Ground-state bootstrap of an anharmonic well in a magnetic field

A spinless particle of unit mass and charge moves in ℝ², with ħ = 1, in a uniform field B = 4 across the plane. H = ½(p − A)² + V, with A = ½B(−y, x) and
  V = 0.25(x² + y²) − (x² + y²)² + 3x²y² + 0.5(x² + y²)³ − 0.5(x³ − 3xy²).
Bound the ground energy E₀ on both sides.

Bounds, including those on V and trial energies, are rounded outwards (lower ones down, upper ones up). Widths, growth factors and percentages come from the printed numbers, and keep two significant digits.

Expanded,
  H = 0.5p_x² + 0.5p_y² − 2xp_y + 2yp_x + 0.5x⁶ + 1.5x⁴y² + 1.5x²y⁴ + 0.5y⁶ − x⁴ + x²y² − y⁴ − 0.5x³ + 1.5xy² + 2.25x² + 2.25y².
Means are averaged over the symmetry y → −y with complex conjugation. The equations of motion are
  i[H, x] = p_x + 2y
  i[H, y] = p_y − 2x
  i[H, p_x] = 2p_y − 3x⁵ − 6x³y² − 3xy⁴ + 4x³ − 2xy² + 1.5x² − 1.5y² − 4.5x
  i[H, p_y] = −2p_x − 3x⁴y − 6x²y³ − 3y⁵ − 2x²y + 4y³ − 3xy − 4.5y
and stationarity gives
  O = y: ⟨p_y⟩ − 2⟨x⟩ = 0
  O = p_x: 2⟨p_y⟩ − 3⟨x⁵⟩ − 6⟨x³y²⟩ − 3⟨xy⁴⟩ + 4⟨x³⟩ − 2⟨xy²⟩ + 1.5⟨x²⟩ − 1.5⟨y²⟩ − 4.5⟨x⟩ = 0
  O = xy: ⟨xp_y⟩ + ⟨yp_x⟩ − 2⟨x²⟩ + 2⟨y²⟩ = 0
  O = xp_x: ⟨p_x²⟩ + 2⟨xp_y⟩ + 2⟨yp_x⟩ − 3⟨x⁶⟩ − 6⟨x⁴y²⟩ − 3⟨x²y⁴⟩ + 4⟨x⁴⟩ − 2⟨x²y²⟩ + 1.5⟨x³⟩ − 1.5⟨xy²⟩ − 4.5⟨x²⟩ = 0
  O = yp_y: ⟨p_y²⟩ − 2⟨xp_y⟩ − 2⟨yp_x⟩ − 3⟨x⁴y²⟩ − 6⟨x²y⁴⟩ − 3⟨y⁶⟩ − 2⟨x²y²⟩ + 4⟨y⁴⟩ − 3⟨xy²⟩ − 4.5⟨y²⟩ = 0
No operator lowers the ground energy, so ⟨O†[H, O]⟩ ≥ 0:
  O = x − iy: −⟨xp_y⟩ + ⟨yp_x⟩ + 2⟨x²⟩ + 2⟨y²⟩ + 1 ≥ 0
  O = p_x + ip_y: −2⟨p_x²⟩ − 2⟨p_y²⟩ + 3⟨x⁵p_y⟩ − 3⟨x⁴yp_x⟩ + 6⟨x³y²p_y⟩ − 6⟨x²y³p_x⟩ + 3⟨xy⁴p_y⟩ − 3⟨y⁵p_x⟩ − 4⟨x³p_y⟩ − 2⟨x²yp_x⟩ + 2⟨xy²p_y⟩ + 4⟨y³p_x⟩ − 1.5⟨x²p_y⟩ − 3⟨xyp_x⟩ + 1.5⟨y²p_y⟩ + 4.5⟨xp_y⟩ − 4.5⟨yp_x⟩ + 9⟨x⁴⟩ + 18⟨x²y²⟩ + 9⟨y⁴⟩ − 5⟨x²⟩ − 5⟨y²⟩ + 4.5 ≥ 0
  O = p_x − ip_y: 2⟨p_x²⟩ + 2⟨p_y²⟩ − 3⟨x⁵p_y⟩ + 3⟨x⁴yp_x⟩ − 6⟨x³y²p_y⟩ + 6⟨x²y³p_x⟩ − 3⟨xy⁴p_y⟩ + 3⟨y⁵p_x⟩ + 4⟨x³p_y⟩ + 2⟨x²yp_x⟩ − 2⟨xy²p_y⟩ − 4⟨y³p_x⟩ + 1.5⟨x²p_y⟩ + 3⟨xyp_x⟩ − 1.5⟨y²p_y⟩ − 4.5⟨xp_y⟩ + 4.5⟨yp_x⟩ + 9⟨x⁴⟩ + 18⟨x²y²⟩ + 9⟨y⁴⟩ − 5⟨x²⟩ − 5⟨y²⟩ + 4.5 ≥ 0
  O = p_x − ix: −⟨p_x²⟩ + 2⟨xp_y⟩ − 2⟨yp_x⟩ − 3⟨x⁶⟩ − 6⟨x⁴y²⟩ − 3⟨x²y⁴⟩ + 11.5⟨x⁴⟩ + 7⟨x²y²⟩ + 1.5⟨y⁴⟩ + 1.5⟨x³⟩ − 1.5⟨xy²⟩ − 10.5⟨x²⟩ + ⟨y²⟩ − 1.5⟨x⟩ + 2.75 ≥ 0
  O = p_y − iy: −⟨p_y²⟩ + 2⟨xp_y⟩ − 2⟨yp_x⟩ − 3⟨x⁴y²⟩ − 6⟨x²y⁴⟩ − 3⟨y⁶⟩ + 1.5⟨x⁴⟩ + 7⟨x²y²⟩ + 11.5⟨y⁴⟩ − 3⟨xy²⟩ + ⟨x²⟩ − 10.5⟨y²⟩ + 1.5⟨x⟩ + 2.75 ≥ 0
Products of x and p are Weyl-ordered.

The lowest Landau level and V ≥ −1.125, which a sum of squares proves, give E₀ ≥ 0.875.

By themselves, squares O†O with O above weight 3 add nothing, since their leading terms can't cancel. They count in the rows that impose both ⟨O†O⟩ ≥ 0 and ⟨O†[H, O]⟩ ≥ 0. The weights are 1 for x and y and 3 for each momentum. The table has the least and greatest ⟨H⟩ that the constraints allow, for all O up to a weight, from exactly checked semidefinite duals. The width between them is relative to E₀ − min V ≈ 3.21.

constraints | free moments | lower | upper | width | seconds
squares only | 27 | 1.82 | none | — | 0.02
both, weight 3 | 27 | 1.82 | 2.56 | 0.23 | 0.07
both, weight 4 | 48 | 2.059 | 2.24 | 0.056 | 0.2
both, weight 5 | 76 | 2.0869 | 2.131 | 0.014 | 0.8
both, weight 6 | 106 | 2.089225 | 2.0910 | 5.5×10⁻⁴ | 3
both, weight 7 | 148 | 2.08929003 | 2.089309 | 5.9×10⁻⁶ | 13
both, weight 8 | 202 | 2.08929051 | 2.08929081 | 9.3×10⁻⁸ | 55

A trial state with 46 oscillator states a mode gives E₀ ≤ 2.08929053. With constraints left out at weight 6, each bound's distance from the opposite end of the best interval, [2.08929051, 2.08929053], grows by the factor in brackets:

restriction | lower | upper
momenta appear in no product | 2.013 (×1200) | 2.48 (×230)
no product of two momenta | 2.08893 (×5.5) | 2.103 (×8.0)
no O above weight 3 mixes variables | 2.0803 (×140) | 2.22 (×76)
⟨O†[H, O]⟩ ≥ 0 only to weight 5, stationarity kept | 2.08895 (×5.2) | 2.104 (×8.6)
⟨O†O⟩ only to weight 5 | 2.08861 (×10) | 2.110 (×12)

With ⟨H⟩ at most the trial state's energy, the constraints bound other means, beside uncertified values.

mean of | certified at weight 6 | an optimum with squares only
L = xp_y − yp_x | [0.0734, 0.0751] | 0.92
x² + y² | [0.47296, 0.47374] | 0.87
x | [0.0797, 0.0816] | 0.23
x² − y² | [0.0309, 0.0325] | 0.082
(x² + y²)² | [0.4338, 0.4353] | 1.19

The trial states (x + iy)ᵐ exp(−(x² + y²)/4v) have energies
  m = 0: 0.25/v + 4.5v − 5v² + 24v³ ≤ 2.138 at v = 0.21
  m = 1: 0.5/v − 2 + 9v − 15v² + 96v³ ≤ 2.459 at v = 0.19
At B = 0, weight 6 and a trial state put the ground energy in [1.03795, 1.03831], so the diamagnetic shift is in [1.050980, 1.051341]. Keeping the zero-field state adds B²⟨x² + y²⟩/8 ≈ 1.331, which is 27% above the shift's upper bound. In other fields, at weight 6:

B | E₀ | ⟨xp_y − yp_x⟩
2 | [1.3413, 1.3430] | [0.0255, 0.0278]
6 | [3.0129, 3.0211] | [0.31, 0.43]
8 | [3.948, 4.012] | [0.4, 2.0]